How much do the electrons of Ra⁸⁺ repel?

The radium ion Ra⁸⁺ has 80 electrons and a fixed nucleus, with H = Σᵢ(−½∇ᵢ² − 88/rᵢ) + W (continuum, nonrelativistic, atomic units), where W sums 1/rᵢⱼ over 3160 pairs. Bound ⟨W⟩ and ⟨Σ1/rᵢ⟩ in an exact ground state, of energy E.

Bounds are rounded outwards (lower ones down, upper ones up). The gap and percentages come from the printed numbers.

The Hartree–Fock determinant [Xe] 4f¹⁴ 5d¹⁰ 6s² ¹S gives E ≤ −23080. So for any number t, a lower bound L on H + tW gives, in the ground state, t⟨W⟩ ≥ L − E ≥ L + 23080. Smearing the 80 electrons to Gaussians of width s lowers their repulsion, and their difference from a screening charge (charges q shaped like exp(−r²/a²)) has a positive Coulomb energy. Dropping that square gives Onsager's inequality W ≥ Σᵢu(rᵢ) − D, with u(r) = maxₛ[Σq erf(r/√(a² + s²))/r − 1/(√(2π)s)] and D = ΣΣqq′/√(π(a² + a′²)). That leaves independent electrons, whose lowest levels we add up. At t = 0, (q, a) = (3.7, 0.024), (14.1, 0.086), (34.2, 0.26), (27.5, 0.73) gives D ≤ 8672.80 (the unrounded sum of self-energies near 228, 922, 1795, 413 and cross terms near 659, 547, 157, 1987, 595, 1369). At a few radii, with one term for each Gaussian and the smeared electron's self-energy last, adding the terms as rounded:

r | best s | u(r) | screened charge 88 − ru
0.01 | 0.012 | 149 + 182 + 148 + 42 − 33 = 488 | 83.1
0.03 | 0.017 | 105 + 175 + 147 + 42 − 23 = 446 | 74.6
0.1 | 0.036 | 37.0 + 122.8 + 140.2 + 42.2 − 11.1 = 331.1 | 54.9
0.3 | 0.085 | 12.3 + 47.0 + 100.2 + 40.0 − 4.7 = 194.8 | 29.6
1 | 0.31 | 3.70 + 14.10 + 34.18 + 25.45 − 1.29 = 76.14 | 11.9
3 | 1.2 | 1.23 + 4.70 + 11.39 + 9.14 − 0.33 = 26.13 | 9.6

Lower bounds on the filled levels of −½∇² − 88/r + u are 1s² −3398.44, 2s² −591.56, 2p⁶ −573.26, 3s² −150.97, 3p⁶ −141.73, 3d¹⁰ −124.05, 4s² −40.53, 4p⁶ −36.24, 4d¹⁰ −28.16, 4f¹⁴ −16.95, 5s² −11.70, 5p⁶ −10.06, 5d¹⁰ −7.16, 6s² −4.69, so E ≥ −14794.52 − 8672.80 ≥ −23468. That gap, 388 or 1.7% of the upper bound's size, gets divided by t, so t can't be small, while a large t distorts the atom.

The ground state's kinetic energy is |E| (virial theorem), so rescaling it gives the sharper 2|E| − t⟨W⟩ ≤ 2√(|E||L|). As |E| − √(|E||L|) grows with |E| here, 23080 may stand for |E|. The table shows both versions.

t | L | ⟨W⟩, plain | ⟨W⟩, rescaled
−1 | −34074 | ≤ 10994 | ≤ 9927
−0.95 | −33437 | ≤ 10903 | ≤ 9895
−0.7 | −30413 | ≤ 10476 | ≤ 9755
−0.5 | −28193 | ≤ 10226 | ≤ 9715
−0.3 | −26156 | ≤ 10254 | ≤ 9933
−0.2 | −25208 | ≤ 10640 | ≤ 10406
−0.1 | −24311 | ≤ 12310 | ≤ 12151
0.07 | −22911 | ≥ 2414 | ≥ 2418
0.15 | −22312 | ≥ 5120 | ≥ 5163
0.2 | −21964 | ≥ 5580 | ≥ 5649
0.3 | −21325 | ≥ 5850 | ≥ 5965
0.5 | −20285 | ≥ 5590 | ≥ 5770
0.7 | −19430 | ≥ 5214 | ≥ 5438

At t = −0.5, with u and D multiplied by 0.5, (q, a) = (2.7, 0.02), (10.8, 0.066), (32.2, 0.18), (34.2, 0.42) gives 0.5D ≤ 5636.26 (the unrounded sum of self-energies near 72.7, 353, 1149, 555 and cross terms near 239, 271, 124, 1023, 490, 1360) and, per electron, the lower bounds 1s² −3598.84, 2s² −747.92, 2p⁶ −737.65, 3s² −265.40, 3p⁶ −259.62, 3d¹⁰ −248.58, 4s² −122.61, 4p⁶ −119.44, 4d¹⁰ −113.40, 4f¹⁴ −104.97, 5s² −68.73, 5p⁶ −67.03, 5d¹⁰ −63.83, 5f² −59.54, so H + tW ≥ −22556.20 − 5636.26 ≥ −28193. Hence ⟨W⟩ ≤ 2(23080 − √(23080 × 28193))/(−0.5) ≤ 9715.

At t = 0.3, with u and D multiplied by 1.3, (q, a) = (4.5, 0.028), (15.9, 0.1), (31.5, 0.33), (16.8, 1) gives 1.3D ≤ 8399.12 (the unrounded sum of self-energies near 375, 1311, 1559, 146 and cross terms near 1011, 628, 111, 2131, 390, 737) and, per electron, the lower bounds 1s² −3327.10, 2s² −540.83, 2p⁶ −518.31, 3s² −121.10, 3p⁶ −110.49, 3d¹⁰ −90.21, 4s² −22.76, 4p⁶ −18.40, 4d¹⁰ −10.40, 5s² −2.04, 5p⁶ −0.86, 4f¹⁴ −0.24, 12 at the edge of the continuum −0.01, so H + tW ≥ −12925.60 − 8399.12 ≥ −21325. Hence ⟨W⟩ ≥ 2(23080 − √(23080 × 21325))/0.3 ≥ 5965.

So 5965 ≤ ⟨W⟩ ≤ 9715, around the determinant's 8363. The width is 45% of that value and 9.7 times the energy gap, and rescaling removed 14% of the plain interval. The virial theorem also gives 88⟨Σ1/rᵢ⟩ = ⟨W⟩ + 2|E|, so ⟨Σ1/rᵢ⟩ is between (5965 + 46160)/88 ≥ 592 and (9715 + 46936)/88 ≤ 644. The determinant has 2 × 87.4 + 2 × 20.7 + 6 × 20.7 + 2 × 8.1 + 6 × 8.1 + 10 × 8.0 + 2 × 3.6 + 6 × 3.6 + 10 × 3.4 + 14 × 3.1 + 2 × 1.6 + 6 × 1.5 + 10 × 1.3 + 2 × 0.8 ≈ 618, subshell by subshell. The ratio of repulsion to nuclear attraction, ⟨W⟩/(⟨W⟩ + 2|E|), lies between 0.112 and 0.174.